How much charge puts FHe¹⁰⁺'s 3dδ level at −50/9?

An electron in ℝ³ has H = −½Δ − λ(9/r_A + 2/r_B) in atomic units, with A and B fixed 0.3 apart. 3dδ is the lowest level with axial angular momentum 2. We enclose the coupling λ at which its energy is −50/9.

Bounds are rounded outwards (lower ones down, upper ones up), and the denominator ⟨P·WP⟩ is rounded down. Gaps come from the printed bounds.

Put ξ = (r_A+r_B)/0.3, η = (r_B−r_A)/0.3 and ψ = (x+iy)²e^(−0.5ξ)P(ξ,η), with AB along z. Times 2r_Ar_B, the equation becomes LP = λWP, with W = 3.3ξ + 2.1η ≥ 1.2 and
LP = −(ξ²−1)(P_ξξ − P_ξ) − 6ξ(P_ξ − 0.5P) − (1−η²)(P_ηη − 0.25P) + 6ηP_η.
L is symmetric for the weight [(ξ²−1)(1−η²)]²e^(−ξ), under which ξ and η are independent, with ⟨ξ⟩ = 37/7, ⟨ξ²⟩ = 229/7, ⟨ξ³⟩ = 1633/7, ⟨ξ⁴⟩ = 13219/7, ⟨η²⟩ = 1/7, ⟨η⁴⟩ = 1/21, ⟨η⁶⟩ = 5/231 and ⟨η⁸⟩ = 5/429.

λ is the lowest eigenvalue of this problem, and Temple's bound needs a floor ρ under the second. The values of 1/λ are the eigenvalues of the attraction relative to −½Δ + 50/9. For one charge Z they are (3/10)Z times 1/3 (once), 1/4, 1/5, …, from hydrogen's levels at m = 2. By Weyl's inequality, the sum's second is at most A's second plus B's first. So 1/λ₂ ≤ (27/10)(1/4) + (3/5)(1/3), and ρ = 8/7 will do. Adding the two top ones already gives λ ≥ 10/11.

L acts as
L(1) = 0.25 + 3ξ − 0.25η²,
L(η) = 6.25η + 3ξη − 0.25η³,
L(η²) = −2 + 14.25η² + 3ξη² − 0.25η⁴,
L(ξ) = −1 − 5.75ξ + 4ξ² − 0.25ξη²,
so P = 150 + ξ + 48η + 9η² has LP = 18.5 + 444.25ξ + 300η + 4ξ² + 144ξη + 90.75η² + 26.75ξη² − 12η³ − 2.25η⁴ and WP = 495ξ + 315η + 3.3ξ² + 160.5ξη + 100.8η² + 29.7ξη² + 18.9η³.
Then ⟨P·LP⟩/⟨P·WP⟩ ≈ 405905.1/442993.9, the mean, is between 0.91627 and 0.91628, so λ ≤ 0.91628. The residual f = LP − 0.92WP is
18.5 − 11.15ξ + 10.2η + 0.964ξ² − 3.66ξη − 1.986η² − 0.574ξη² − 29.388η³ − 2.25η⁴.
Averaged over η, f² is about 333.24 − 407.13ξ + 162.99ξ² − 21.655ξ³ + 0.92930ξ⁴, and its exact coefficients give ⟨f²⟩ ≤ 217. The variance is at most ⟨f²/W⟩/⟨P·WP⟩, and W ≥ 1.2 puts that under 217/(1.2×442993.9) ≤ 0.000409. Temple's bound, mean − variance/(ρ − mean), is λ ≥ 0.91627 − 0.000409/(8/7 − 0.91628) ≥ 0.9144.

Goerisch's device recovers what W ≥ 1.2 wastes: for any polynomial w, ⟨f²/W⟩ ≤ 2⟨fw⟩ − ⟨Ww²⟩ + ⟨(f−Ww)²⟩/1.2. From 181 at w = 0, the best w of degrees (0,1) in ξ and η gives 80.4 (λ ≥ 0.91546), (1,2) gives 23.7 (λ ≥ 0.91603), (1,4) gives 20.1 (λ ≥ 0.91606), (2,6) gives 13.9 (λ ≥ 0.91613) and (4,8) gives 11.5 (λ ≥ 0.91615).

At w = 0, dropping any term but the 150 from 150 + ξ + 48η + 9η² leaves [0.802, 0.922] without 48η, [0.9108, 0.9164] without 9η² and [0.9139, 0.9163] without ξ.

Lehmann's method maximizes Temple's bound over all P of given degrees in ξ and η, still with ρ = 8/7. The small w has the same degrees as P, and the large w, which the gap refers to, one more in ξ and two more in η. Each row raises whichever degree turns out to help more.
degrees | λ ≥ (small w) | λ ≥ (large w) | λ ≤ | gap/λ | time
(0,0) | 0.804 | 0.907 | 0.922 | 1.6% | 2 ms
(0,1) | 0.91230 | 0.91575 | 0.91636 | 0.067% | 4 ms
(0,2) | 0.91575 | 0.91612 | 0.91628 | 0.017% | 8 ms
(1,2) | 0.916113 | 0.916207 | 0.916251 | 0.0048% | 20 ms
(2,2) | 0.916183 | 0.916231 | 0.916248 | 0.0019% | 40 ms
(3,2) | 0.9162026 | 0.9162388 | 0.9162474 | 0.00094% | 80 ms
(3,3) | 0.9162365 | 0.9162421 | 0.9162469 | 0.00052% | 0.1 s
(4,3) | 0.9162426 | 0.9162448 | 0.9162468 | 0.00022% | 0.2 s
(5,3) | 0.91624491 | 0.91624587 | 0.91624672 | 9.3×10⁻⁵% | 0.2 s

By scaling, charges 9 and 2 at the distance 0.3λ have the energy (−50/9)/λ². By the virial theorem, distance times energy falls as they part, so FHe¹⁰⁺ at 0.3 has 3dδ below (−50/9)/0.916247 ≤ −6.063.